Weighted clusters for the spin-1/2 ring-exchange model on the triangle-decorated kagome lattice, J = (1, 1), K = 0.05

Spins 1/2 sit on the infinite kagome lattice with an extra site joined to both ends of every bond. Its 2D cell has nine sites (A1 to A3, B1 to B6), and A2(0,1) is A2 shifted by (0,1) cells. Each cell's 18 bonds form two symmetry classes:
class 1, J₁ = 1: A1–A2, A1–A2(0,1), A1–A3, A1–A3(−1,1), A2–A3, A2–A3(−1,0) (original bonds, making a connected net)
class 2, J₂ = 1: A1–B1, A1–B3, A1–B4(−1,1), A1–B5, A2–B1(0,−1), A2–B2, A2–B3, A2–B6(−1,0), A3–B2, A3–B4, A3–B5, A3–B6 (making a connected net)
H = Σ J Sᵢ·Sⱼ + K Σ R counts each bond once, with K = 0.05 and ħ = 1. Each cell has a term R on the rings A1–A2–A3–B5, A1–A2–B2–A3, A1–A2(0,1)–A3(−1,1)–B4(−1,1), A1–A2(0,1)–B6(−1,1)–A3(−1,1), A1–A3(−1,1)–A2(0,1)–B1 and A1–A3–A2–B3. It is the cyclic permutation of the four spins plus its inverse. Bound the ground-state energy per site, e.

Bounds are rounded outwards (lower ones down, upper ones up). Gaps and percentages come from the printed numbers.

Let c₁, c₂ be the means of ⟨S·S⟩ over each class and r that of ⟨R⟩ over the rings. Then e = (2/3)c₁ + (4/3)c₂ + (1/30)r. One bond has S·S = −3/4, 1/4 at total spin 0, 1, with levels −0.75, 0.25. R lies between −2 and 2. Term by term, e ≥ −2 × 0.75 − (2/3) × 0.1 > −1.5667.

Any state bounds e from above. These repeat a unit along the given cell vectors, perhaps with commuting or disjoint gates on top, so that interval arithmetic can evaluate them on the infinite lattice.
optimized unit | repeated by | e ≤
nine unentangled spins | (1,0) (0,1) | −0.2482
one 16-site and one 11-site cluster | (1,0) (1,−3) | −0.3972
one 15-site and one 12-site cluster joined by six 4-site gates | (1,1) (1,−2) | −0.4198

For Anderson's cluster bound, spread one cell's total couplings, 6 for c₁, 12 for c₂ and 0.3 for r, over the matching terms in a cluster, to make an operator W. Averaged over its symmetry copies, ⟨W⟩ = 9e in the ground state, so e ≥ λ/9 for its lowest eigenvalue λ. The weights can be tuned, and other terms added with weights that cancel over equivalent places, since neither changes that average. These are six of 47 clusters tried with tuned weights, each the best trade-off of bound and simplicity in its size range, except II, picked as a weaker contrast:
I, A1 with five of its eight neighbours: A1, B1, A2(0,1), A3(−1,1), B4(−1,1), B3
II, a class-1 triangle with three of its 15 neighbours: A1, A2, A3, B2, B3, B5
III, a class-2 bond with six of its seven neighbours: A1, B1, A2(0,1), A3(−1,1), B4(−1,1), B5, A3, B3
IV, A1 with its eight neighbours and two further sites: A1, A2, A3, A2(0,1), A3(−1,1), B2, B6(−1,1), B1, B3, B5, B4(−1,1)
V, a class-2 bond with its seven neighbours and four further sites: A1, B1, A2(0,1), A3(−1,1), B4(−1,1), B5, A3, A2, B3, B6(−1,1), B2, B2(0,1), B3(0,1)
VI, a class-2 bond with its seven neighbours and five further sites: A1, B1, A2(0,1), A3(−1,1), B4(−1,1), B5, A3, A2, B3, B6(−1,1), B2, B2(0,1), A3(0,1), B3(0,1)

The table has certified lower bounds on e, with the number of free weights in brackets. The gap is from a row's best bound to the best trial state's energy, relative to 0.4281, that state's depth below the infinite-temperature energy 1/120.
cluster | sites | bonds by class | equal weights | tuned weights | added pair terms | added four-site terms | gap | seconds
I | 6 | 3+5 | −0.6448 | −0.4955 (7) | −0.4955 (8) | −0.4934 (15) | 17% | 0.1
II | 6 | 3+6 | −0.5480 | none free | none free | none free | 30% | <0.1
III | 8 | 4+7 | −0.6117 | −0.4521 (10) | −0.4464 (19) | −0.4420 (125) | 5.2% | 0.6
IV | 11 | 6+12 | −0.5082 | −0.4387 (4) | −0.4369 (6) | −0.4324 (21) | 2.9% | 1
V | 13 | 6+14 | −0.4940 | −0.4375 (23) | −0.4355 (61) | not run | 3.7% | 27
VI | 14 | 7+15 | −0.5080 | −0.4368 (25) | −0.4348 (71) | not run | 3.5% | 23
On IV, tuned weights close 79% of the gap from −0.5082, added pair terms 2.0% and added four-site terms 5.1%.

Number the sites of IV from 1 to 11. Each row's terms share its weight evenly.
for | terms | equal weight | mean in a ground state of that W | tuned weight
c₁ | 1–2, 1–3, 1–4, 1–5 | 4 | 0.076 | 5.38
c₁ | 2–3, 4–5 | 2 | 0.073 | 0.62
c₂ | 1–8, 1–9, 1–10, 1–11 | 4 | −0.275 | 9.11
c₂ | 2–6, 3–6, 4–7, 5–7 | 4 | −0.392 | 0.24
c₂ | 2–9, 3–10, 4–8, 5–11 | 4 | −0.508 | 2.65
r | 1–2–6–3, 1–4–7–5 | 0.1 | −1.094 | 0.01
r | 1–2–3–10, 1–3–2–9, 1–4–5–11, 1–5–4–8 | 0.2 | −1.081 | 0.29
Equal weights let c₂ be −0.508 on 2–9 but −0.275 on the equivalent 1–8. Tuning gives these two terms the weights 0.66 and 2.3, and both means become −0.320 in a mixture of the tuned W's lowest states. For total Sᶻ = 1/2, 3/2, 5/2, 7/2, 9/2, W's lowest levels are −3.9484, −3.9472, −3.9472, −3.8762, −3.7940, and no other sector goes below the least of them. With these rounded weights, interval Cholesky factorization proves W ≥ −3.9484, so e ≥ −0.4388. The table's −0.4387 comes from a separate certificate, with the weights tuned to seven decimals.

That optimum still tells apart operators that the lattice makes equivalent. Added terms equalize the set below, the best of up to four tried, using one of the two further free weights.
added terms | mean beforehand | weight
S·S on 6–9, 6–10, 7–8, 7–11 | 0.083 | −0.599
S·S on 8–11, 9–10 | 0.145 | 0.599
The seven earlier weights are now 5.488, 0.512, 9.263, 0.312, 2.425, 0.024, 0.276. With this rounding, W ≥ −3.9327, so e ≥ −0.4370, a gain of 0.0018. The table's −0.4369 comes from a separate certificate, with all six free weights tuned to seven decimals.

The best lower bound is the table's entry for IV with added four-site terms, whose certificate isn't printed. So −0.4324 ≤ e ≤ −0.4198, which is 0.1716 to 0.1842 below the unentangled state's −0.2482.
uncertified mean | optimum of cluster IV | best trial state | difference × coefficient in e
c₁ | 0.0211 | 0.0674 | 0.0309
c₂ | −0.3188 | −0.3331 | −0.0191
r | −0.6410 | −0.6213 | 0.0007
The last column adds up to 0.0125, which differs from cluster IV's gap of 0.0126 owing to rounding.

Retuning cluster V, without added terms, at other values of K gives these bounds, beside its uncertified means:
K | e ≥ | c₁ | c₂ | r
−0.55 | −0.6109 | −0.15 | −0.19 | 0.70
−0.35 | −0.5252 | −0.15 | −0.21 | 0.59
−0.15 | −0.4521 | −0.16 | −0.22 | 0.50
0.25 | −0.5521 | 0.003 | −0.29 | −0.99
0.45 | −0.6942 | −0.03 | −0.25 | −1.13
0.85 | −1.0223 | −0.08 | −0.17 | −1.30
Used as a trial state at another K, the original ground state has energy e + ((2/3)r)(K − 0.05), which can't be below that row's bound. Since e ≤ −0.4198, K = 0.25 gives r ≥ (−0.5521 + 0.4198)/(2/15) ≥ −0.993 and K = −0.15 gives r ≤ (−0.4521 + 0.4198)/(−2/15) ≤ 0.243.